Zero-point energy of ²³Na¹²C⁻ from local energies

The ³Σ⁻ state of ²³Na¹²C⁻, not rotating and with electron spin ignored, is modelled in cm⁻¹ on the whole line by

H = −3.613 d²/dx² + V, V = 7400y² − 500y³ + 400y⁴, y = 1 − e⁻ˣ < 1.

Here x = 1.3(r − 2.374) for a bond length r in Å, and the reduced mass 7.8845 u gives the kinetic coefficient K = 3.613. V was fitted to B3LYP/def2-TZVPPD energies from 2.04 to 3.07 Å (rms error 4 cm⁻¹ about its unrounded minimum) and made to keep a single well outside that range; the rounded numbers define H.

Enclose the lowest eigenvalue E₀, and test the spectroscopic formulas for ²³Na¹²C⁻ against it. All claims are about this model, not about experiment.

Bounds, including any figure marked "at least", are rounded outwards (lower ones down, upper ones up). Slacks and percentages come from the printed numbers.

Expanding, V = 7400(x² − 1.068x³ + 0.7387x⁴ + …). Perturbation theory then gives levels Y₀₀ + ωₑ(v + ½) − ωₑxₑ(v + ½)², with ωₑ = 2√(3.613·7400) = 327.02416, ωₑxₑ = 3.71716 and Dunham's constant Y₀₀ = 0.10014.

A Morse curve D(y − η)² has levels (2v + 1)√(KD)(1 − η) − K(v + ½)². With D = 7243.7 and η = 0, V minus that curve is about 156.3y² − 500y³ + 400y⁴, which is at least 0 (lowest at y = 0.000). So

E₀ ≥ √(3.613·7243.7) − 3.613/4 ≥ 160.87.

For A = d/dx + W(y), H = K A†A + U with U = V − KW² + K(1 − y)dW/dy, so E₀ ≥ min U. A linear W repeats the Morse comparison. A term wy² in W would cancel the −500y³ at w ≈ −1.53, and keeps U bounded below for |w| < √(400/3.613) = 10.5. Take

W = −0.53366 + 45.3y − 1.52y²,
U ≈ 162.6399 + 0.03467y − 9.079y² − 2.447y³ + 391.7y⁴.

U has minima 162.5866 at y = −0.106 and 162.5880 at y = 0.109, so E₀ ≥ 162.586. That removes 95% of the Morse bound's slack. It is still 0.095 under the best upper bound below, 162.6813545. In an uncertified grid solution the discarded K⟨A†A⟩ accounts for 0.00015 cm⁻¹, and the rest is the mean of U above the bound.

From above, take φ = exp(−44.75x − 45.3e⁻ˣ). Integrating by parts, 90.6⟨yⁿ⁺¹⟩ = (1.1 − n)⟨yⁿ⟩ + n⟨yⁿ⁻¹⟩, so ⟨y⟩ = 0.01214, ⟨y²⟩ = 0.01105093, ⟨y³⟩ = 0.0001582 and ⟨y⁴⟩ = 0.00036261. The kinetic energy is 3.613·44.75/2, and

E₀ ≤ ⟨H⟩ ≈ 80.84088 + 81.77687 − 0.07912 + 0.14504, at most 162.6837.

The local energy Hφ/φ ≈ 162.576 + 16.37y − 14.2y² − 500y³ + 400y⁴ has variance σ² = 2.5344. Also V ≥ 7250(y − 0.0003)² − 1, which puts E₁ above 476.2. Temple's inequality, E₀ ≥ ⟨H⟩ − σ²/(E₁ − ⟨H⟩), then lowers ⟨H⟩ by 2.5344/(476.2 − 162.6837) ≈ 0.00808, to E₀ ≥ 162.6755.

Now multiply φ by a polynomial F(y). Any positive ψ gives Barta's bound E₀ ≥ min Hψ/ψ, which is the factorization with W = −ψ′/ψ; a linear program chooses F for it. Temple's bound uses the F of lowest energy (Ritz's). Each slack is the distance below 162.6813545, relative to the anharmonic shift |E₀ − ωₑ/2| = 0.831.

degree ≤ | Barta | slack | Temple | slack | Ritz (upper) | time
0 | 62.40 | 12100% | 162.6755 | 0.70% | 162.6837 | 200 ms
2 | barely better | – | 162.6766 | 0.57% | 162.6834 | 400 ms
4 | 64.74 | 11800% | 162.6813541 | 4.8×10⁻⁵% | 162.6813546 | 600 ms
6 | none better | – | 162.6813544 | 1.2×10⁻⁵% | 162.6813545 | 900 ms
8 | none better | – | 162.6813544 | 1.2×10⁻⁵% | 162.6813545 | 1.8 s

As x → ∞ (y → 1) the local energy tends to V(1) − Kp² = 7300 − 3.613·44.75² = 64.7416875 for every F that is positive at y = 1, because φ decays faster than the true state. No Barta bound of this form can pass that value.

No Barta bound in the table passes Temple's for φ alone. For ²³Na¹²C⁻ the best enclosure is 162.6813544 ≤ E₀ ≤ 162.6813545 cm⁻¹. Hence ωₑ/2 = 163.512 is too high by at least 0.83, ωₑ/2 − ωₑxₑ/4 = 162.5828 is too low by at least 0.098 and ωₑ/2 − ωₑxₑ/4 + Y₀₀ = 162.68293 is too high by at least 0.0015.

Gaps and ratios use the printed bounds unless stated. Intermediate decimals and uncertified values are each rounded from full precision. The final lower bound is the table's at degree 6, and the worked certificates are lower rungs.